Is there a gap in a four-state chain with the moves 03 ↔ 31, 20 ↔ 30 and 21 ↔ 22?

Each site of an infinite chain has the states |0⟩, |1⟩, |2⟩, |3⟩, and H = Σhᵢ, where hᵢ acts on 2 consecutive sites as 3P₁ + 2P₂ + P₃ + P₄, with orthogonal projectors on
P₁: |03⟩ − 2|31⟩
P₂: 2|20⟩ − 3|30⟩
P₃: 2|21⟩ − |22⟩
P₄: the span of |11⟩, |12⟩
Bound Δ, the infimum of the positive spectrum over all finite defects and domain walls between zero-energy states.

All bounds are rounded outwards (lower ones down, upper ones up). The percentage width comes from the printed bounds.

Up to period 3, the repeating patterns on which no term acts are 0, 3, 01, 23, 001 and 233.

Upper bounds. H maps a finite defect in such patterns only to other shapes and positions of it, and any positive level among these is at least Δ. A search of hundreds of defects for low levels gave these examples:
- …000 100 333…, …000 1031 333… and …000 1311 333… form a closed class, which stays in place. On it 5H = [[3,−6,0], [−6,15,−6], [0,−6,17]]. Here the lowest level is at most 0.03294, a root of 25x³ − 175x² + 279x − 9.
- …000 1002 000…, …000 1003 000…, …000 1031 000… and …000 1311 000… form a closed class, which stays in place. On it 65H = [[40,−60,0,0], [−60,129,−78,0], [0,−78,195,−78], [0,0,−78,221]]. Here the lowest level is at most 0.01162, a root of 325x⁴ − 2925x³ + 7907x² − 6291x + 72.
- …000 10020 333… belongs to a closed class of 8 shapes, which stays in place. Here the lowest level is at most 0.0115560.

On 3 sites, h₁+h₂ splits the strings on which it acts into connected classes. Those with the lowest nonzero levels are:
003 031 311: [[3,−6,0], [−6,15,−6], [0,−6,17]]/5, characteristic polynomial 25x³ − 175x² + 279x − 9, eigenvalues 0.0329, 2.39, 4.58
011 (and 4 more with this spectrum): 1
021 022 (and 2 more with this spectrum): [[4,−2], [−2,1]]/5, eigenvalues 0, 1
032 312: [[3,−6], [−6,17]]/5, characteristic polynomial 5x² − 20x + 3, eigenvalues (10 − √85)/5, (10 + √85)/5
120 130: [[21,−12], [−12,18]]/13, characteristic polynomial 13x² − 39x + 18, eigenvalues (39 − 3√65)/26, (39 + 3√65)/26
121 122: [[9,−2], [−2,6]]/5, eigenvalues 1, 2
203 231 303 331: [[79,−78,−60,0], [−78,156,0,0], [−60,0,129,−78], [0,0,−78,156]]/65, characteristic polynomial x(x − 3)(5x² − 25x + 24), eigenvalues 0, (25 − √145)/10, 3, (25 + √145)/10
210 220 230: [[52,−26,0], [−26,53,−60], [0,−60,90]]/65, characteristic polynomial x(65x² − 195x + 122), eigenvalues 0, 0.889, 2.11
211 212 221 222: [[9,0,−2,0], [0,9,0,−2], [−2,0,5,−2], [0,−2,−2,2]]/5, characteristic polynomial (x − 1)(x − 2)(5x² − 10x + 1), eigenvalues (5 − 2√5)/5, 1, (5 + 2√5)/5, 2

Lower bounds. Let εₘ be the least nonzero level of m consecutive terms with open ends. Terms more than 1 apart commute, so their products are ≥ 0, and ‖h‖ ≤ 3. Squaring the block and adding its translates, as Knabe did, then gives Δ ≥ (mεₘ − 3)/(m − 1), which no length below makes positive. More flexibly, a semidefinite program makes Σᵢⱼhᵢhⱼ/(m − |i − j|) − γΣhᵢ/m + Y⊗1 − 1⊗Y ≥ 0 on the block, where Y acts on the excited states of m − 1 terms, within each class of strings that they connect. Over all translates Y cancels and only distant products are missing, so H² ≥ γH and Δ ≥ γ.
m | largest matrix | εₘ ≥ | in the class of | unknowns in Y | γ | seconds
2 | 4 | 0.0329 | 003 | 5 | fails (≈ −0.76) | 0.03
3 | 8 | 0.0116 | 0020 | 53 | fails (≈ −0.027) | 0.09
4 | 16 | 0.0115 | 00203 | 377 | 0.01145 | 2
5 | 32 | 0.0115 | 002033 | 2387 | 0.0115559 | 8

What mattered at m = 4. Each version of that inequality is limited by a worst block state (uncertified), whose products at distance 0, 1, … add up to about the best γ, in units of its energy. With Y = 0 it has 32, 65, 3, <1% of its energy on successive terms, whereas Y forces equal shares.
version | % of its energy in the leading parts of h | products by distance | γ
Y = 0 | P₄: 55, P₁: 42, P₂: 3 | 1.863, −2.437, 0.001, 0.0001 | none
no products beyond distance 1 | P₄: 53, P₁: 45, P₂: 2 | 1.921, −2.109 | none
full | P₄: 53, P₁: 45, P₂: 2 | 1.9246, −2.0674, 0.1428, 0.0115 | 0.01145

So 0.0115559 ≤ Δ ≤ 0.0115560, a width of under 0.001% of the upper bound.